Weighted Anderson clusters for the spin-(½, ½, 3/2, ½) Heisenberg checkerboard ladder

Each cell n ∈ ℤ has spins aₙ, bₙ, cₙ and dₙ of lengths ½, ½, 3/2 and ½ (ħ = 1), and

H = Σₙ [aₙ·cₙ + bₙ·dₙ + cₙ·aₙ₊₁ + dₙ·bₙ₊₁ + aₙ·bₙ + cₙ·dₙ + aₙ·dₙ + bₙ·cₙ].

Bound the ground-state energy per cell, e, by sharing each coupling among its copies in a finite cluster, equally and then optimally.

Gaps come from the printed, rounded bounds.

If the translates of K add up to H, then e is at least K's lowest level. All bounds are verified and rounded outwards. On the consecutive sites a₁, b₁, c₁, d₁, a₂, b₂ (written a₁…b₂), equal shares give

K = a₁·c₁ + b₁·d₁ + c₁·a₂ + d₁·b₂ + (1/2) (a₁·b₁ + a₂·b₂) + c₁·d₁ + a₁·d₁ + b₁·c₁.

For total spin 0, with a₁ + b₁, a₁ + b₁ + c₁ and a₁ + b₁ + c₁ + d₁ of lengths (1, ½, 0), (1, ½, 1), (0, 3/2, 1) or (1, 3/2, 1), the matrix is [[−7/2, −2√3/3, 0, √15/6], [−2√3/3, −10/3, 0, −√5/6], [0, 0, −5/2, 0], [√15/6, −√5/6, 0, −8/3]]. The sectors of K begin at −4.6022 for total spin 0 (4 multiplets), −3.958 for 1 (10), −2.341 for 2 (10), 0.296 for 3 (5) and 4 for 4 (1). The lowest is a root of 8λ³ + 76λ² + 224λ + 201. So e ≥ −4.603.

The lowest multiplet has ⟨a₁·b₁⟩ = 0.25 and ⟨a₂·b₂⟩ = −0.32. To first order, moving part of a positive coupling to a copy with a higher mean raises the level. Optimizing and rounding gives

K = a₁·c₁ + b₁·d₁ + c₁·a₂ + d₁·b₂ + 1.75 a₁·b₁ − 0.75 a₂·b₂ + c₁·d₁ + a₁·d₁ + b₁·c₁.

For total spin 0, with a₁ + b₁, a₁ + b₁ + c₁ and a₁ + b₁ + c₁ + d₁ of lengths (1, ½, 0), (1, ½, 1), (0, 3/2, 1) or (1, 3/2, 1), the matrix is [[−9/4, −2√3/3, 0, √15/6], [−2√3/3, −10/3, 0, −√5/6], [0, 0, −15/4, 0], [√15/6, −√5/6, 0, −8/3]]. The sectors of K begin at −4.068 for total spin 0, −3.957 for 1, −2.428 for 2, 0.25 for 3 and 4 for 4. The lowest is a root of 16λ³ + 132λ² + 328λ + 227. So e ≥ −4.068.

Matrix-product states of bond dimension χ give e ≤ −3.221 (χ = 2), −3.552 (χ = 4), −3.612 (χ = 8) and −3.617 (χ = 16 to 48). For 9 of the 19 clusters tried, picked by their results, the table has the lower bound with equal shares, that level's total spin, and the bound with optimized shares. A gap is the distance to −3.617 as a fraction of |e| ≈ 3.617.

cluster | spins | states | equal shares | total spin | gap | optimized | gap | time
c₁…d₂ | 6 | 256 | −3.758 | 1 | 3.9% | −3.755 | 3.8% | 0.03 s
d₁…b₃ | 7 | 256 | −4.386 | ½ | 21% | −3.958 | 9.4% | 0.05 s
a₁…c₂ | 7 | 512 | −3.802 | ½ | 5.1% | −3.725 | 3.0% | 0.04 s
b₁…d₂ | 7 | 512 | −3.896 | 3/2 | 7.7% | −3.743 | 3.5% | 0.06 s
c₁…a₃ | 7 | 512 | −3.852 | 3/2 | 6.5% | −3.709 | 2.5% | 0.04 s
c₁…b₃ | 8 | 1024 | −4.272 | 1 | 18% | −3.691 | 2.0% | 0.09 s
c₁…c₃ | 9 | 4096 | −3.947 | 5/2 | 9.1% | −3.661 | 1.2% | 0.3 s
c₁…d₃ | 10 | 8192 | −3.693 | 1 | 2.1% | −3.652 | 0.97% | 0.7 s
a₁…c₃ | 11 | 16384 | −3.740 | 3/2 | 3.4% | −3.644 | 0.75% | 1 s

So −3.644 ≤ e ≤ −3.617. The lower bound comes from the row a₁…c₃, by a separate certificate that is not printed. Optimized, c₁…b₃ already beats the −3.693 of ten spins with equal shares.

On a₁…c₃, the rounded shares below, listed from left to right, prove e ≥ −3.647. This cluster's −3.644 in the table above uses the shares before rounding. At the optimum, some state of the lowest level gives all copies of a term one mean. The means are uncertified.

term | copies' means at equal shares | new shares | common mean at the optimum | trial state
aₙ·cₙ | −1.22, −0.06, −0.56 | 0.24, 0.64, 0.12 | −0.250 | −0.161
bₙ·dₙ | 0.19, 0.06 | 0.24, 0.76 | 0.216 | 0.226
cₙ·aₙ₊₁ | −1.14, −1.11 | 0.51, 0.49 | −1.139 | −1.176
dₙ·bₙ₊₁ | −0.56, −0.11 | 0.61, 0.39 | −0.164 | −0.140
aₙ·bₙ | 0.25, −0.27, 0.05 | 0.34, 0.64, 0.02 | 0.0001 | −0.020
cₙ·dₙ | −0.71, −1.21 | 0.34, 0.66 | −1.184 | −1.204
aₙ·dₙ | 0.19, −0.002 | 0.27, 0.73 | 0.045 | 0.052
bₙ·cₙ | −1.22, −0.39, −1.18 | 0.24, 0.66, 0.1 | −1.167 | −1.195

Periodic rings have the uncertified energies per cell −3.6643 for 2 cells (below [−3.644, −3.617]) and −3.6242 for 3 (inside).

With coupling J on bₙ·cₙ, the cluster a₁…b₂ has these rounded best shares. The upper bounds use χ ≤ 16.

J | equal-share bound | shares of aₙ·bₙ | e ≥ | e ≤
0.25 | −3.972 | 0.6, 0.4 | −3.968 | −3.504
0.5 | −3.990 | 0.8, 0.2 | −3.830 | −3.342
1.5 | −5.224 | 2.25, −1.25 | −4.568 | −4.224
2 | −5.847 | 2.5, −1.5 | −5.171 | −4.840